Anticommuting sets for the Majorana–Hubbard model on a graph of six sites and seven bonds

The γᵢ are Hermitian, with γᵢγⱼ + γⱼγᵢ = 2δᵢⱼ, and act on 8 states, of both fermion parities. A string is a Hermitian product such as iγ₁γ₂, and squares to 1. Enclose the lowest eigenvalue E₀ of
  (a) H = iγ₁γ₂ − 2iγ₁γ₃ − 2iγ₂γ₄ − 2iγ₃γ₄ − 2iγ₃γ₅ − 2iγ₄γ₅ + iγ₅γ₆ − 2γ₁γ₂γ₃γ₄
  (b) H = 3iγ₁γ₂ + 3iγ₁γ₃ + 3iγ₂γ₄ + 3iγ₃γ₄ + 2iγ₃γ₅ + 3iγ₄γ₅ + 3iγ₅γ₆ + 2γ₁γ₂γ₃γ₄

Bounds are rounded outwards (lower ones down, upper ones up). Percentages come from the rounded numbers as printed.

(a) Giving each term its own lowest eigenvalue, E₀ ≥ −14. These terms anticommute:
  iγ₁γ₂ with iγ₁γ₃, iγ₂γ₄
  iγ₁γ₃ with iγ₃γ₄, iγ₃γ₅
  iγ₂γ₄ with iγ₃γ₄, iγ₄γ₅
  iγ₃γ₄ with iγ₃γ₅, iγ₄γ₅
  iγ₃γ₅ with iγ₄γ₅, iγ₅γ₆, γ₁γ₂γ₃γ₄
  iγ₄γ₅ with iγ₅γ₆, γ₁γ₂γ₃γ₄
A sum Σ aP of mutually anticommuting strings squares to Σ a², so it is at least −√(Σ a²). Splitting the terms into such groups,
  iγ₁γ₂ − 2iγ₁γ₃ ≥ −√(1 + 4) = −√5
  −2iγ₂γ₄ − 2iγ₃γ₄ ≥ −√(4 + 4) = −2√2
  −2γ₁γ₂γ₃γ₄ − 2iγ₃γ₅ − 2iγ₄γ₅ ≥ −√(4 + 4 + 4) = −2√3
  iγ₅γ₆ ≥ −1
and E₀ ≥ −1 − 2√2 − 2√3 − √5 ≥ −9.5286.

Putting a = ⟨P⟩ gives Σ⟨P⟩² ≤ 1 on any such set. These inequalities can be added with weights, even where the sets overlap. The weighted sets
  2 × {iγ₁γ₂, iγ₁γ₃}
  2 × {iγ₁γ₂, iγ₂γ₄}
  5 × {iγ₁γ₃, iγ₃γ₄, iγ₃γ₅}
  5 × {iγ₂γ₄, iγ₃γ₄, iγ₄γ₅}
  6 × {iγ₃γ₅, iγ₄γ₅, γ₁γ₂γ₃γ₄}
  3 × {iγ₃γ₅, iγ₄γ₅, iγ₅γ₆}
add up to 4⟨iγ₁γ₂⟩² + 7⟨iγ₁γ₃⟩² + 7⟨iγ₂γ₄⟩² + 10⟨iγ₃γ₄⟩² + 14⟨iγ₃γ₅⟩² + 14⟨iγ₄γ₅⟩² + 3⟨iγ₅γ₆⟩² + 6⟨γ₁γ₂γ₃γ₄⟩² ≤ 23. By Cauchy–Schwarz, with each squared coupling divided by its coefficient in that sum,
  ⟨H⟩² ≤ 23·(1/4 + 4/7 + 4/7 + 4/10 + 4/14 + 4/14 + 1/3 + 4/6) = 10833/140,
so E₀ ≥ −8.7966.

For an upper bound, start from the state with iγ₁γ₂ = iγ₅γ₆ = −1, iγ₃γ₄ = 1. With c = cos θ and s = sin θ, U = exp(iθG/2) has U†PU = cP + i·sPG if P anticommutes with G. Apply U in turn for
  G = iγ₂γ₃, c₁ = 3/5, s₁ = −4/5
  G = iγ₄γ₆, c₂ = 24/25, s₂ = −7/25
  G = iγ₃γ₆, c₃ = 24/25, s₃ = −7/25
Only products of the fixed strings have nonzero means in the starting state, so ⟨iγ₁γ₂⟩ = −c₁ = −3/5, ⟨iγ₁γ₃⟩ = −s₁c₃ = 96/125, ⟨iγ₂γ₄⟩ = −s₁c₂ = 96/125, ⟨iγ₃γ₄⟩ = c₁c₂c₃ = 1728/3125, ⟨iγ₃γ₅⟩ = −c₂s₃ = 168/625, ⟨iγ₄γ₅⟩ = −s₂ = 7/25, ⟨iγ₅γ₆⟩ = −c₂c₃ = −576/625, ⟨γ₁γ₂γ₃γ₄⟩ = c₂c₃ = 576/625. This gives ⟨H⟩ = −3/5 − 2·(96/125) − 2·(96/125) − 2·(1728/3125) − 2·(168/625) − 2·(7/25) − 576/625 − 2·(576/625) ≤ −8.6403.

Hence −8.7966 ≤ E₀ ≤ −8.6403, a gap of 1.8% of the trial energy's depth below the spectrum's mean (at 0). Numerically (uncertified) E₀ ≈ −8.6561, so the lower bound has 90% of the slack. In the numerical ground state the sets have Σ⟨P⟩² ≈ 0.93, 0.93, 0.97, 0.97, 1.00, 1.00. Equality in the bound would need, among other things, ⟨iγ₃γ₅⟩ ≈ 0.37, ⟨iγ₄γ₅⟩ ≈ 0.37 and ⟨iγ₁γ₂⟩ ≈ −0.65, where that state has 0.31, 0.31 and −0.59.

(b) Term by term, E₀ ≥ −22. Grouping the terms,
  3iγ₁γ₂ + 3iγ₁γ₃ ≥ −√(9 + 9) = −3√2
  3iγ₂γ₄ + 3iγ₃γ₄ + 3iγ₄γ₅ ≥ −√(9 + 9 + 9) = −3√3
  2iγ₃γ₅ + 3iγ₅γ₆ ≥ −√(4 + 9) = −√13
  2γ₁γ₂γ₃γ₄ ≥ −2
and E₀ ≥ −2 − 3√2 − 3√3 − √13 ≥ −15.0444.

The weighted sets
  7 × {iγ₁γ₂, iγ₁γ₃}
  1 × {iγ₁γ₂, iγ₂γ₄}
  1 × {iγ₁γ₃, iγ₃γ₄, iγ₃γ₅}
  7 × {iγ₂γ₄, iγ₃γ₄, iγ₄γ₅}
  4 × {iγ₃γ₅, iγ₄γ₅, γ₁γ₂γ₃γ₄}
  6 × {iγ₃γ₅, iγ₄γ₅, iγ₅γ₆}
add up to 8⟨iγ₁γ₂⟩² + 8⟨iγ₁γ₃⟩² + 8⟨iγ₂γ₄⟩² + 8⟨iγ₃γ₄⟩² + 11⟨iγ₃γ₅⟩² + 17⟨iγ₄γ₅⟩² + 6⟨iγ₅γ₆⟩² + 4⟨γ₁γ₂γ₃γ₄⟩² ≤ 26. By Cauchy–Schwarz,
  ⟨H⟩² ≤ 26·(9/8 + 9/8 + 9/8 + 9/8 + 4/11 + 9/17 + 9/6 + 4/4) = 38376/187,
so E₀ ≥ −14.3255.

For an upper bound, start from the state with iγ₁γ₂ = iγ₃γ₄ = iγ₅γ₆ = −1. Apply U in turn for
  G = iγ₃γ₅, c₁ = 12/13, s₁ = −5/13
  G = iγ₄γ₅, c₂ = 24/25, s₂ = 7/25
Then ⟨iγ₁γ₂⟩ = −1, ⟨iγ₁γ₃⟩ = ⟨iγ₂γ₄⟩ = 0, ⟨iγ₃γ₄⟩ = ⟨iγ₅γ₆⟩ = ⟨γ₁γ₂γ₃γ₄⟩ = −c₁c₂ = −288/325, ⟨iγ₃γ₅⟩ = −c₁s₂ = −84/325, ⟨iγ₄γ₅⟩ = s₁ = −5/13. This gives ⟨H⟩ = 3·(−1) + 3·(−288/325) + 2·(−84/325) + 3·(−5/13) + 3·(−288/325) + 2·(−288/325) = −11.76.

Hence −14.3255 ≤ E₀ ≤ −11.76, a gap of 22% of the trial energy's depth below the spectrum's mean (at 0). Numerically E₀ ≈ −11.8891, so the lower bound has 95% of the slack. In the ground state the sets have Σ⟨P⟩² ≈ 0.97, 0.97, 0.85, 0.93, 0.97, 0.97. Equality in the bound would need, among other things, ⟨iγ₂γ₄⟩ ≈ −0.68, ⟨iγ₁γ₃⟩ ≈ −0.68 and ⟨iγ₃γ₅⟩ ≈ −0.33, where that state has −0.02, −0.06 and −0.26.